Josephson-coupled rotors on a graph of five sites and five bonds

Each site has an angle θᵢ of period 2π, with Lᵢ = −i∂/∂θᵢ and θᵢⱼ = θᵢ − θⱼ. Enclose the lowest eigenvalue E₀ of
  (a) H = 2L₁² + L₂² + 2L₃² + 3L₄² + 3L₅² − 12 cos θ₁₂ − 12 cos θ₂₃ − 30 cos θ₂₄ − 20 cos θ₂₅ − 30 cos θ₄₅
  (b) H = 2L₁² + 3L₂² + 2L₃² + L₄² + L₅² − 60 cos θ₁₂ − 60 cos θ₂₃ − 16 cos θ₂₄ − 16 cos θ₂₅ − 20 cos θ₄₅
  (c) H = 2L₁² + L₂² + 2L₃² + L₄² + L₅² − 12 cos θ₁₂ − 12 cos θ₂₃ − 8 cos θ₂₄ − 8 cos θ₂₅ − 30 cos θ₄₅
  (d) H = 3L₁² + 2L₂² + 2L₃² + L₄² + 3L₅² − 60 cos θ₁₂ − 8 cos θ₂₃ − 60 cos θ₂₄ − 60 cos θ₂₅ − 60 cos θ₄₅

Bounds are rounded outwards (lower ones down, upper ones up). Percentages come from the rounded numbers as printed.

(a) For positive ψ, the least value of Hψ/ψ is a lower bound (Barta). Take ln ψ = cos θ₁₂ + cos θ₂₃ + cos θ₂₄ + cos θ₂₅ + cos θ₄₅. With aᵢⱼ for its coefficients and sᵢ = Σⱼ aᵢⱼ, Lᵢ²ψ/ψ = Σⱼ aᵢⱼ cos θᵢⱼ − (Σⱼ aᵢⱼ sin θᵢⱼ)², and by Cauchy–Schwarz the square is at most sᵢΣⱼ aᵢⱼ sin²θᵢⱼ. The sites have s = 1, 4, 1, 2, 2. For H = Σ CᵢLᵢ² − Σ Jᵢⱼ cos θᵢⱼ, a bond with cosine c then contributes at least −aᵢⱼ(Cᵢsᵢ + Cⱼsⱼ)(1 − c²) − [Jᵢⱼ − aᵢⱼ(Cᵢ + Cⱼ)]c:
  1–2, 2–3: −6(1 − c²) − 9c ≥ −75/8, at c = 3/4
  2–4: −10(1 − c²) − 26c ≥ −26, at c = 1
  2–5: −10(1 − c²) − 16c ≥ −82/5, at c = 4/5
  4–5: −12(1 − c²) − 24c ≥ −24, at c = 1
Adding the minima, E₀ ≥ −85.15.

For an upper bound, take cos⁴(θ₁₂/2) cos⁴(θ₂₃/2) cos⁸(θ₂₄/2) cos⁸(θ₄₅/2). These bonds form a tree, so their angles are independent. A power n has ⟨cos θ⟩ = n/(n + 1), and adds n²/(8n − 4) to ⟨L²⟩ at each end. A bond outside the tree has the product of these means along its path, as the sines average to 0. So ⟨H⟩ = 3·(4/7) + 3·(4/7) + 4·(16/15) + 6·(16/15) − 12·(4/5) − 12·(4/5) − 30·(8/9) − 20·(8/9)·(8/9) − 30·(8/9) ≤ −74.2405.

Hence −85.15 ≤ E₀ ≤ −74.2405, a gap of 37% of the trial energy's height above the classical minimum (104 − 74.2405 = 29.7595).

(b) Take ln ψ = (3/2) cos θ₁₂ + (3/2) cos θ₂₃ + (1/2) cos θ₂₄ + (1/2) cos θ₂₅ + 2 cos θ₄₅. The sites have s = 3/2, 4, 3/2, 5/2, 5/2. The bonds give
  1–2, 2–3: −(45/2)(1 − c²) − (105/2)c ≥ −105/2, at c = 1
  2–4, 2–5: −(29/4)(1 − c²) − 14c ≥ −1625/116, at c = 28/29
  4–5: −10(1 − c²) − 16c ≥ −82/5, at c = 4/5
Adding the minima, E₀ ≥ −149.4173.

For an upper bound, take cos⁸(θ₁₂/2) cos⁸(θ₂₃/2) cos⁶(θ₂₄/2) cos¹⁰(θ₄₅/2). So ⟨H⟩ = 5·(16/15) + 5·(16/15) + 4·(9/11) + 2·(25/19) − 60·(8/9) − 60·(8/9) − 16·(6/7) − 16·(6/7)·(10/11) − 20·(10/11) ≤ −134.4593.

Hence −149.4173 ≤ E₀ ≤ −134.4593, a gap of 40% of the trial energy's height above the classical minimum (172 − 134.4593 = 37.5407).

(c) Take ln ψ = cos θ₁₂ + cos θ₂₃ + (1/2) cos θ₂₄ + (1/2) cos θ₂₅ + (5/2) cos θ₄₅. The sites have s = 1, 3, 1, 3, 3. The bonds give
  1–2, 2–3: −5(1 − c²) − 9c ≥ −181/20, at c = 9/10
  2–4, 2–5: −3(1 − c²) − 7c ≥ −7, at c = 1
  4–5: −15(1 − c²) − 25c ≥ −305/12, at c = 5/6
Adding the minima, E₀ ≥ −3451/60 ≥ −57.5167.

For an upper bound, take cos⁴(θ₁₂/2) cos⁴(θ₂₃/2) cos⁶(θ₂₄/2) cos¹²(θ₄₅/2). So ⟨H⟩ = 3·(4/7) + 3·(4/7) + 2·(9/11) + 2·(36/23) − 12·(4/5) − 12·(4/5) − 8·(6/7) − 8·(6/7)·(12/13) − 30·(12/13) ≤ −51.8837.

Hence −57.5167 ≤ E₀ ≤ −51.8837, a gap of 31% of the trial energy's height above the classical minimum (70 − 51.8837 = 18.1163).

(d) Take ln ψ = (3/2) cos θ₁₂ + (1/2) cos θ₂₃ + 2 cos θ₂₄ + (3/2) cos θ₂₅ + 2 cos θ₄₅. The sites have s = 3/2, 11/2, 1/2, 4, 7/2. The bonds give
  1–2: −(93/4)(1 − c²) − (105/2)c ≥ −105/2, at c = 1
  2–3: −6(1 − c²) − 6c ≥ −15/2, at c = 1/2
  2–4: −30(1 − c²) − 54c ≥ −543/10, at c = 9/10
  2–5: −(129/4)(1 − c²) − (105/2)c ≥ −4611/86, at c = 35/43
  4–5: −29(1 − c²) − 52c ≥ −1517/29, at c = 26/29
Adding the minima, E₀ ≥ −220.2267.

For an upper bound, take cos⁸(θ₁₂/2) cos⁴(θ₂₃/2) cos¹⁶(θ₂₄/2) cos¹²(θ₂₅/2). So ⟨H⟩ = 5·(16/15) + 4·(4/7) + 3·(64/31) + 5·(36/23) − 60·(8/9) − 8·(4/5) − 60·(16/17) − 60·(12/13) − 60·(16/17)·(12/13) ≤ −202.0765.

Hence −220.2267 ≤ E₀ ≤ −202.0765, a gap of 40% of the trial energy's height above the classical minimum (248 − 202.0765 = 45.9235).